A wire network of eight cells at flux 1/8 per square

· · · · 1 ·
· 2 2 2 3 4
· 2 2 5 3 4
6 7 8 5 · ·

Equal digits mark the unit squares of one cell, and thin wires follow the cells' outlines. With f = 1/8 flux quanta per square, bound the lowest eigenvalue λ of (−i d/ds − a)², where a is the vector potential along a wire and junctions are Kirchhoff. In a superconductor, λ sets the Little–Parks shift of Tc.

Bounds are rounded outwards (lower ones down, upper ones up). Percentages come from the printed bounds.

From the picture's lower left corner, the junctions are at A(4, 3), B(5, 3), C(4, 2), D(1, 1), E(2, 1), F(3, 1), G(4, 1), H(5, 1), I(1, 0), J(2, 0), K(3, 0). A ring of length P whose flux is δ from an integer costs at least (2πδ/P)². Share out each wire's kinetic energy among rings:

cells enclosed | wires | P | flux | level | share | share×level ≥
1 | AB AB′ | 4 | 1/8 | π²/256 | 2/5 | 0.0154
2 | AC AD CF DE EF | 10 | 5/8 | 9π²/1600 | 2/5 | 0.0222
4 | BH BH′ | 6 | 1/4 | π²/144 | 3/10 | 0.0205
5 | CF CG FK GK | 6 | 1/4 | π²/144 | 3/10 | 0.0205
6 | DI DI′ | 4 | 1/8 | π²/256 | 1/2 | 0.0192
8 | EF EJ FK JK | 4 | 1/8 | π²/256 | 1/5 | 0.0077
1, 3 | AB′ AC BH CG GH | 8 | 3/8 | 9π²/1024 | 1/5 | 0.0173
3, 4 | AB AC BH′ CG GH | 8 | 1/2 | π²/64 | 1/10 | 0.0154
5, 8 | CF CG EF EJ GK JK | 8 | 3/8 | 9π²/1024 | 1/10 | 0.0086
6, 7 | DE DI′ EJ IJ | 6 | 1/4 | π²/144 | 3/10 | 0.0205
7, 8 | DE DI EF FK IJ JK | 6 | 1/4 | π²/144 | 1/5 | 0.0137
1, 3, 4 | AB′ AC BH′ CG GH | 10 | 5/8 | 9π²/1600 | 1/10 | 0.0055
2, 3, 4, 5, 7 | AB AD BH′ DI EF EJ FK GH GK IJ | 18 | 3/2 | π²/324 | 1/10 | 0.0030
2, 3, 4, 5, 8 | AB AD BH′ DE EJ GH GK JK | 16 | 3/2 | π²/256 | 1/10 | 0.0038
1, 2, 3, 5, 7, 8 | AB′ AD BH DI GH GK IJ JK | 16 | 3/2 | π²/256 | 1/5 | 0.0077
2, 3, 5, 6, 7, 8 | AB AD BH DI′ GH GK IJ JK | 16 | 3/2 | π²/256 | 1/5 | 0.0077

No wire's shares may exceed 1 in all, and each wire collects share×level from every ring through it. The phase θ is for later.

wire | cells beside it | ℓ | θ = 2πf∫x dy | share used | cost per probability
AB | 1, 3 | 1 | 0 | 9/10 | 0.0154 + 0.0154 + 0.0030 + 0.0038 + 0.0077 = 0.0453
AB′ | 1 | 3 | −π/4 | 9/10 | 0.0154 + 0.0173 + 0.0055 + 0.0077 = 0.0459
AC | 2, 3 | 1 | −π | 4/5 | 0.0222 + 0.0173 + 0.0154 + 0.0055 = 0.0604
AD | 2 | 5 | −π/2 | 1 | 0.0222 + 0.0030 + 0.0038 + 0.0077 + 0.0077 = 0.0444
BH | 3, 4 | 2 | −5π/2 | 9/10 | 0.0205 + 0.0173 + 0.0077 + 0.0077 = 0.0532
BH′ | 4 | 4 | −3π | 7/10 | 0.0205 + 0.0154 + 0.0055 + 0.0030 + 0.0038 = 0.0482
CF | 2, 5 | 2 | −3π/4 | 4/5 | 0.0222 + 0.0205 + 0.0086 = 0.0513
CG | 3, 5 | 1 | −π | 4/5 | 0.0205 + 0.0173 + 0.0154 + 0.0086 + 0.0055 = 0.0673
DE | 2, 7 | 1 | 0 | 1 | 0.0222 + 0.0205 + 0.0137 + 0.0038 = 0.0602
DI | 6, 7 | 1 | −π/4 | 1 | 0.0192 + 0.0137 + 0.0030 + 0.0077 = 0.0436
DI′ | 6 | 3 | 0 | 1 | 0.0192 + 0.0205 + 0.0077 = 0.0474
EF | 2, 8 | 1 | 0 | 1 | 0.0222 + 0.0077 + 0.0086 + 0.0137 + 0.0030 = 0.0552
EJ | 7, 8 | 1 | −π/2 | 4/5 | 0.0077 + 0.0086 + 0.0205 + 0.0030 + 0.0038 = 0.0436
FK | 5, 8 | 1 | −3π/4 | 4/5 | 0.0205 + 0.0077 + 0.0137 + 0.0030 = 0.0449
GH | 3 | 1 | 0 | 1 | 0.0173 + 0.0154 + 0.0055 + 0.0030 + 0.0038 + 0.0077 + 0.0077 = 0.0604
GK | 5 | 2 | −π | 1 | 0.0205 + 0.0086 + 0.0030 + 0.0038 + 0.0077 + 0.0077 = 0.0513
IJ | 7 | 1 | 0 | 1 | 0.0205 + 0.0137 + 0.0030 + 0.0077 + 0.0077 = 0.0526
JK | 8 | 1 | 0 | 1 | 0.0077 + 0.0086 + 0.0137 + 0.0038 + 0.0077 + 0.0077 = 0.0492

The cheapest wire bounds the whole, so λ ≥ 0.0436, set by DI and EJ. From above, London's trial state has constant modulus. If its phase winds (0, 1, 0, 0, 0, 0, 0, 0) times around the cells, its loop currents 2πj obey Kirchhoff's equations, with lengths as resistances and winding − flux as the source:

4j₁ − j₃ = −1/8
10j₂ − j₃ − 2j₅ − j₇ − j₈ = 1 − 5/8
−j₁ − j₂ + 6j₃ − 2j₄ − j₅ = −1/4
−2j₃ + 6j₄ = −1/4
−2j₂ − j₃ + 6j₅ − j₈ = −1/4
4j₆ − j₇ = −1/8
−j₂ − j₆ + 4j₇ − j₈ = −1/8
−j₂ − j₅ − j₇ + 4j₈ = −1/8

Thus j ≈ (−0.05210, 0.00468, −0.08340, −0.06947, −0.06404, −0.04537, −0.05647, −0.06021), and Σj×(right side) ≈ 0.08275. Times 4π², over the total length 32, this gives λ ≤ 0.1021. The windings (0, 1, 1, 0, 0, 0, 0, 0) give the next-lowest value, 0.1605.

Solving on each wire gives an exact count. The levels below k² number Σ⌊kℓ/π⌋ plus the negative pivots of the Hermitian matrix with diagonal Σ cot kℓ and off-diagonals −Σexp(iθ)/sin kℓ.

Here every kℓ is below π, so only the pivots count.

k | pivots, A to K | count
0.2921 | 7.59, 3.44, 5.35, 7.23, 8.31, 6.16, 5.66, 2.08, 3.95, 3.67, 0.0069 | 0
0.2922 | 7.59, 3.44, 5.35, 7.23, 8.31, 6.16, 5.65, 2.08, 3.95, 3.66, −0.00014 | 1

The count gives 0.085322 ≤ λ ≤ 0.085381. The rings reach 51% of that upper bound, and London's exceeds it by 20%.

The three methods at this and other fields:

flux f | rings' bound, best shares | λ | London's bound | windings
1/16 | 0.0240 | 0.0532 to 0.0533 | 0.0615 | (0, 0, 0, 0, 0, 0, 0, 0)
1/8 | 0.0453 | 0.085322 to 0.085381 | 0.103 | (0, 1, 0, 0, 0, 0, 0, 0)
3/16 | 0.0520 | 0.126 to 0.127 | 0.171 | (0, 1, 1, 0, 0, 0, 0, 0)
1/4 | 0.0649 | 0.161 to 0.162 | 0.230 | (0, 1, 1, 0, 1, 0, 0, 0)
3/8 | 0.0385 | 0.159 to 0.160 | 0.255 | (0, 2, 1, 1, 1, 0, 1, 0)
1/2 | 0.0474 | 0.110 to 0.111 | 0.284 | (0, 3, 1, 1, 1, 0, 1, 0)